Critical couplings of the finite-range well (1 − r)²/r^(3/2), from Birman–Schwinger traces

In the continuum in three dimensions, H = −∇² − g v(r) (ħ = 1, mass ½), with v(r) = (1 − r)²/r^(3/2) for r < 1 and v = 0 beyond. Bound states with ℓ = 3 appear at couplings g₁ < g₂ < …. Bound the first two from the sums Tₙ = Σⱼ gⱼ⁻ⁿ, then repeat for ℓ = 4 and for ℓ = 5.

Bounds are rounded outwards (lower ones down, upper ones up). Percentages come from the printed numbers.

At zero energy the radial function is r³f, with f″ + 8f′/r = −g v f and f(0) = 1. It joins 1/r⁴ at r = 1 when the Jost function D(g) = f(1) + f′(1)/7 vanishes. In f = Σ(−g)ⁿfₙ, with f₀ = 1, the step from v fₙ to fₙ₊₁ turns r^p into r^(p+2)/((p + 2)(p + 9)). With D = Σ(−g)ⁿdₙ, so that dₙ₊₁ = ∫₀¹ r v fₙ dr/7:

v f₀ = 1/r^(3/2) − 2/√r + √r
f₁ = 4√r/15 − 8r^(3/2)/51 + 4r^(5/2)/95
d₁ = 2/7 − 4/21 + 2/35 = 16/105 ≈ 0.1523810
v f₁ = 4/(15r) − 176/255 + 3016r/4845 − 1168r²/4845 + 4r³/95
f₂ = r/30 − 88r²/2295 + 1508r³/72675 − 292r⁴/53295 + r⁵/1425
d₂ = 4/105 − 88/1785 + 3016/101745 − 292/33915 + 4/3325 = 5612/508725 ≈ 0.01103150
d₃ ≈ 0.0005068452, d₄ ≈ 0.00001665691, d₅ ≈ 4.183814×10⁻⁷, d₆ ≈ 8.380145×10⁻⁹

Decimals are shown rounded, and later steps use unrounded values. D is the determinant Π(1 − g/gⱼ) of a positive kernel, so T₁ = d₁, T₂ = d₁T₁ − 2d₂, and so on by Newton's identities:

T₂ = 256/11025 − 11224/508725 = 824/712215 ≈ 0.001156954
T₃ = 13184/74782575 − 89792/53416125 + 383282488/252070693875 ≈ 0.00001584293
T₄ ≈ 2.4141600×10⁻⁶ − 0.0000127629385 + 0.0000772335592 − 0.0000666276569 ≈ 2.571238×10⁻⁷
T₅ ≈ 4.516897×10⁻⁹, T₆ ≈ 8.294653×10⁻¹¹

Positivity means Tₙ^(−1/n) < g₁ < Tₙ₋₁/Tₙ. By Bonferroni's inequalities, the first zero of D cut off at order n is a lower bound for odd n and an upper one for even n. A validated node count gives 49.77 < g₁ < 49.78, and brackets give each printed bound's relative error, from the middle of that interval.

n | Tₙ^(−1/n) | Tₙ₋₁/Tₙ | zero at order n
1 | 6.5 (87%) | none | 6.5 (87%)
2 | 29.3 (41%) | 131.8 (165%) | none
3 | 39.8 (20%) | 73.1 (47%) | 10.8 (78%)
4 | 44.4 (11%) | 61.7 (24%) | none
5 | 46.6 (6.4%) | 57.0 (15%) | 15.2 (69%)
6 | 47.8 (4.0%) | 54.5 (9.5%) | none

Four traces also define a 2×2 Ritz problem, (T₁ − gT₂)(T₃ − gT₄) = (T₂ − gT₃)², or g² − 448.5861g + 23140.46 = 0. Its roots G₁ ≈ 59.469 and G₂ ≈ 389.12 give g₁ ≤ 59.5, 1.2 times closer than T₃/T₄, and g₂ ≤ 390. Taking G₂⁻⁴ ≈ 4.36×10⁻¹¹ out of T₄ raises that trace's bound from 44.4083 to g₁ ≥ 44.4102, which removes 0.035% of its error. Taking G₁⁻⁴ ≈ 7.9953×10⁻⁸ out of T₄ gives g₂ ≥ 48.7, which is 25% below the node count's g₂ ≈ 65.367.

For ℓ = 4, the divisor is (p + 2)(p + 11) and D = f(1) + f′(1)/9:
v f₀ = 1/r^(3/2) − 2/√r + √r
f₁ = 4√r/19 − 8r^(3/2)/63 + 4r^(5/2)/115
d₁ = 2/9 − 4/27 + 2/45 = 16/135 ≈ 0.1185185
v f₁ = 4/(19r) − 656/1197 + 68728r/137655 − 1424r²/7245 + 4r³/115
f₂ = 2r/95 − 328r²/13167 + 17182r³/1238895 − 356r⁴/94185 + 2r⁵/4025
d₂ = 4/171 − 328/10773 + 68728/3716685 − 356/65205 + 4/5175 = 125444/18583425 ≈ 0.006750316
d₃ ≈ 0.0002466257, d₄ ≈ 6.509578×10⁻⁶
T₂ = 256/18225 − 250888/18583425 = 6088/11150055 ≈ 0.0005460063
T₃ = 97408/1505257425 − 2007104/2508762375 + 8051470624/10882174928625 ≈ 4.551317×10⁻⁶
T₄ ≈ 5.3941538×10⁻⁷ − 3.68571516×10⁻⁶ + 0.00002922970750 − 0.00002603831178 ≈ 4.509594×10⁻⁸
Then g² − 731.7108g + 61740.40 = 0, so 68.6 ≤ g₁ ≤ 97.4 and, from T₄, 73.6 ≤ g₂ ≤ 635.

For ℓ = 5, the divisor is (p + 2)(p + 13) and D = f(1) + f′(1)/11:
v f₀ = 1/r^(3/2) − 2/√r + √r
f₁ = 4√r/23 − 8r^(3/2)/75 + 4r^(5/2)/135
d₁ = 2/11 − 4/33 + 2/55 = 16/165 ≈ 0.09696970
v f₁ = 4/(23r) − 784/1725 + 6472r/15525 − 112r²/675 + 4r³/135
f₂ = r/69 − 392r²/22425 + 3236r³/326025 − 28r⁴/10125 + r⁵/2700
d₂ = 4/253 − 392/18975 + 6472/512325 − 28/7425 + 4/7425 = 212/46575 ≈ 0.004551798
d₃ ≈ 0.0001380061, d₄ ≈ 3.042614×10⁻⁶
T₂ = 256/27225 − 424/46575 = 1688/5635575 ≈ 0.0002995258
T₃ = 27008/929869875 − 3392/7684875 + 22294028/53847919125 ≈ 1.676810×10⁻⁶
T₄ ≈ 1.6259975×10⁻⁷ − 1.36338090×10⁻⁶ + 0.00001338241214 − 0.00001217045540 ≈ 1.117559×10⁻⁸
Then g² − 1085.422g + 136057.4 = 0, so 97 ≤ g₁ ≤ 145 and, from T₄, 102 ≤ g₂ ≤ 941.

In these two cases node counts give g₁ ≈ 79.689 and 116.58, and g₂ ≈ 99.196 and 140.00, so g₂/g₁ goes from 1.31 to 1.24 and 1.20. Bargmann's 1/T₁ now falls short of g₁ by 89% and 91%, and T₂^(−1/2) by 46% and 50%. These intervals don't order the second ℓ = 3 level and the first ℓ = 5 level, which the node count puts at g ≈ 65.367 and 116.58.